A sum of squares for two coupled anharmonic coordinates

(a) A particle in two dimensions has H = −∇² + V with V = 9x⁴ + 4x³y + 9x²y² + y⁴/2 + y²/4 (ħ²/2m = 1). E₀ is its lowest energy. Enclose E₀ between a sum of squares and a Gaussian.
(b) As in (a), with V = 9x⁴ + 4x³y + 9x²y² + y⁴/2 + 2y².
(c) As in (a), with V = 9x⁴ + 4x³y + 9x²y² + y⁴/2 + 4y².

Bounds are rounded outwards (lower ones down, upper ones up). Gaps and percentages come from the rounded numbers as printed.

(a) For any real vector field W, H = ΣAᵢ†Aᵢ + U with Aᵢ = ∂ᵢ + Wᵢ and U = V + div W − |W|². So E₀ ≥ min U.

W = (x, y) has div W = 2 and |W|² = x² + y², so
  U = 9x⁴ + 4x³y + 9x²y² + y⁴/2 − x² − 3y²/4 + 2
    = 9(x² + 2xy/9 + y²/18 − 1/18)² + (17/36)(−4xy/17 + y² − 25/34)² + (128/17)(xy + 1/256)² + 879/512
and E₀ ≥ 879/512 > 1.71.

W = (9x/4, 5y/4) has div W = 7/2 and |W|² = 81x²/16 + 25y²/16, so
  U = 9x⁴ + 4x³y + 9x²y² + y⁴/2 − 81x²/16 − 21y²/16 + 7/2
    = 9(x² + 2xy/9 + 7y²/36 − 9/32)² + (23/144)(−56xy/23 + y² − 189/184)² + (189/46)(xy + 5/126)² + 439/168
and E₀ ≥ 439/168 > 2.61.

Upper bound. Let ψ² be Gaussian with covariance C = [[α, κ], [κ, β]] and mean 0, so that its kinetic energy is tr C⁻¹/4. Here ⟨V⟩ = 27α² + 12ακ + 9αβ + 18κ² + 3β²/2 + β/4. With α = 1/6, β = 1/3 and κ = 0, E₀ ≤ (3/2 + 3/4) + (3/4 + 1/2 + 1/6 + 1/12) = 15/4 = 3.75.

So 2.61 ≤ E₀ ≤ 3.75, a gap of 31% of the zero-point energy. Numerically (uncertified) E₀ ≈ 3.650. On the same scale the lower bounds 1.71 and 2.61 miss it by 53% and 28%, and the upper by 2.7%.

(b) W = (5x/3, 5y/3) has div W = 10/3 and |W|² = 25x²/9 + 25y²/9, so
  U = 9x⁴ + 4x³y + 9x²y² + y⁴/2 − 25x²/9 − 7y²/9 + 10/3
    = 9(x² + 2xy/9 + 2y²/9 − 14/81)² + (1/18)(−8xy + y² − 7/9)² + x²y² + x²/3 + 491/162
and E₀ ≥ 491/162 > 3.03.

W = (11x/5, 9y/5) has div W = 4 and |W|² = 121x²/25 + 81y²/25, so
  U = 9x⁴ + 4x³y + 9x²y² + y⁴/2 − 121x²/25 − 31y²/25 + 4
    = 9(x² + 2xy/9 + 2y²/9 − 121/450)² + (1/18)(−8xy + y² − 37/25)² + (xy − 3/25)² + 8033/2500
and E₀ ≥ 8033/2500 > 3.21.

Upper bound. Here ⟨V⟩ = 27α² + 12ακ + 9αβ + 18κ² + 3β²/2 + 2β. With α = 1/6, β = 1/4 and κ = −1/75, E₀ ≤ (5625/3734 + 1875/1867) + (3/4 − 2/75 + 1891/5000 + 3/32 + 1/2) < 4.21.

So 3.21 ≤ E₀ ≤ 4.21, a gap of 24% of the zero-point energy. Numerically (uncertified) E₀ ≈ 4.145. On the same scale the lower bounds 3.03 and 3.21 miss it by 27% and 23%, and the upper by 1.6%.

(c) W = (9x/4, 9y/4) has div W = 9/2 and |W|² = 81x²/16 + 81y²/16, so
  U = 9x⁴ + 4x³y + 9x²y² + y⁴/2 − 81x²/16 − 17y²/16 + 9/2
    = 9(x² + 2xy/9 + 7y²/36 − 9/32)² + (23/144)(−56xy/23 + y² − 45/184)² + (189/46)(xy + 43/378)² + 22531/6048
and E₀ ≥ 22531/6048 > 3.72.

Upper bound. Here ⟨V⟩ = 27α² + 12ακ + 9αβ + 18κ² + 3β²/2 + 4β. With α = 3/20, β = 1/5 and κ = −1/125, E₀ ≤ (3125/1871 + 9375/7484) + (243/400 − 9/625 + 16947/62500 + 3/50 + 4/5) < 4.65.

So 3.72 ≤ E₀ ≤ 4.65, a gap of 20% of the zero-point energy. Numerically (uncertified) E₀ ≈ 4.597. On the same scale the lower bound misses it by 19%, and the upper by 1.2%.